32 particles with the inverse-cube repulsion 1/r³ in a periodic 2D cell

32 identical classical particles lie in a periodic cell of area 32, which is a 1 : 3 rectangle. They and their images interact by v(r) = 1/r³. Enclose e₀, the least value of the energy per particle e.

Bounds, including those on the frustration, are rounded outwards (lower ones down, upper ones up). Gaps come from the printed bounds.

The edges are 3.266, 9.798, and the wave exp(2πik·x) with indices (n₁ n₂) has k² = q/96, where q = 9n₁² + n₂². Take Ewald's split v = s + w with s = ∫ exp(−τr²) τ^(1/2) dτ/Γ(3/2) over τ > π, and let a hat denote the Fourier transform. Then e = b + ½ Σ s(r) + ½ Σ m ŵ(k). The first sum is over a particle's partners and images, averaged over particles, and the second over k ≠ 0, with m = |Σ exp(2πik·x)|²/1024. The constant is b = [ŵ(0) − w(0)]/2 = 4.18879. Both sums are nonnegative, so e₀ ≥ 4.188.

A Bravais lattice fits if its reciprocal basis has integer indices with determinant ±32. The best found are:
basis | q | first three r (partners) | ½ Σ s | ½ Σ m ŵ | e, at most
(2 8) (2 −8) | 100, 100 | 1.021 (4), 1.225 (2), 1.633 (2) | 0.1787 | 0.1148 | 4.4823
(3 4) (2 −8) | 97, 100 | 1.005 (2), 1.021 (2), 1.262 (2) | 0.18652 | 0.11892 | 4.4943
(1 9) (3 −5) | 90, 106 | 0.968 (2), 1.051 (2), 1.291 (2) | 0.2001 | 0.1258 | 4.5147
(2 7) (2 −9) | 85, 117 | 0.941 (2), 1.104 (2), 1.242 (2) | 0.2132 | 0.1320 | 4.5340
The best of 304 numerical descents is lower by 0.0054. A particle's nearest partners average 0.13 at 0.95, 0.25 at 0.97, 0.5 at 1.00, 3.88 at 1.02–1.12, 0.56 at 1.13 and 0.13 at 1.16, and its verified energy gives e₀ ≤ 4.4769.

Following Delsarte and Yudin, move a function g(x) = Σ g_k cos(2πk·x)/32 from the first sum to the second. Both stay nonnegative if g lies below s summed over images and g_k ≥ −ŵ(k), and the bound rises by [g₀ − g(0)]/2. Linear programs find g, and Taylor bounds on boxes prove the inequality. Gaps are relative to the 0.288 between b and the upper bound. Unused waves have g_k = 0, so their ½ Σ m ŵ is dropped, which is listed for the best trial on the same scale. The relaxed (dual) optimum can give an unused wave an impossible m ≤ −0.002, and the first with k² < 5.5 is named.
q up to | waves | lower bound | gap | dropped | violated | seconds
25 | 28 | 4.217 | 90% | 39% | m(1 5) = −0.49 | 0.2
64 | 68 | 4.320 | 54% | 38% | m(2 6) = −0.41 | 0.3
106 | 114 | 4.372 | 36% | 11% | m(1 11) = −0.045 | 0.6
208 | 220 | 4.4486 | 9.8% | under 0.1% | m(0 15) = −0.089 | 1.1
313 | 324 | 4.4500 | 9.3% | under 0.1% | m(0 18) = −0.090 | 1.0
481 | 512 | 4.4502 | 9.3% | under 0.1% | m(7 7) = −0.011 | 2.7
So 4.4502 ≤ e₀ ≤ 4.4769.

Some waves of the best certificate, with m averaged over those related by symmetry (uncertified; 0 means zero within the solvers' tolerance):
indices | number | q | k | ŵ | ŵ + g_k | m, relaxed | m, trial
(0 1) | 2 | 1 | 0.102 | 8.95 | 9.73 | 0 | 1×10⁻⁵
(0 2) | 2 | 4 | 0.204 | 6.12 | 6.79 | 0 | 1×10⁻⁵
(0 3) | 2 | 9 | 0.306 | 4.01 | 4.52 | 0 | 7×10⁻⁶
(1 2) | 4 | 13 | 0.368 | 3.04 | 3.44 | 0 | 0.00023
(0 9) | 2 | 81 | 0.919 | 0.115 | 0.0391 | 0 | 0.0088
(3 0) | 2 | 81 | 0.919 | 0.115 | 0.0364 | 0 | 0.0002
(3 1) | 4 | 82 | 0.924 | 0.110 | 0.0331 | 0 | 0.00041
(2 7) | 4 | 85 | 0.941 | 0.0970 | 0.027 | 0 | 0.030
(3 2) | 4 | 85 | 0.941 | 0.0970 | 0.025 | 0 | 0.0014
(1 9) | 4 | 90 | 0.968 | 0.0790 | 0.015 | 0 | 0.023
(3 3) | 4 | 90 | 0.968 | 0.0790 | 0.014 | 0 | 0.0050
(3 4) | 4 | 97 | 1.005 | 0.0594 | 0.0049 | 0 | 0.023
(0 10) | 2 | 100 | 1.021 | 0.0526 | 0 | 0.27 | 0.13
(2 8) | 4 | 100 | 1.021 | 0.0526 | 0.0021 | 0 | 0.022
(3 5) | 4 | 106 | 1.051 | 0.0414 | 0 | 0.64 | 0.60
(1 10) | 4 | 109 | 1.066 | 0.0367 | 0 | 0.0075 | 0.010
(2 9) | 4 | 117 | 1.104 | 0.0267 | 0 | 0.013 | 0.0066
(3 6) | 4 | 117 | 1.104 | 0.0267 | 0 | 0.36 | 0.24
(0 11) | 2 | 121 | 1.123 | 0.0229 | 0 | 0.71 | 0.65
(1 11) | 4 | 130 | 1.164 | 0.0161 | 0.0069 | 0 | 0.017
(3 7) | 4 | 130 | 1.164 | 0.0161 | 0.0036 | 0 | 0.026
Over all waves, and from unrounded values, the trial's ½ Σ (ŵ + g_k) m is 67% of the gap, with 6% from (1 2), and its pairs' s − g is the rest.

The infinite triangular crystal has e = 4.4464. This cell provably frustrates it, by between 0.0038 and 0.031 per particle.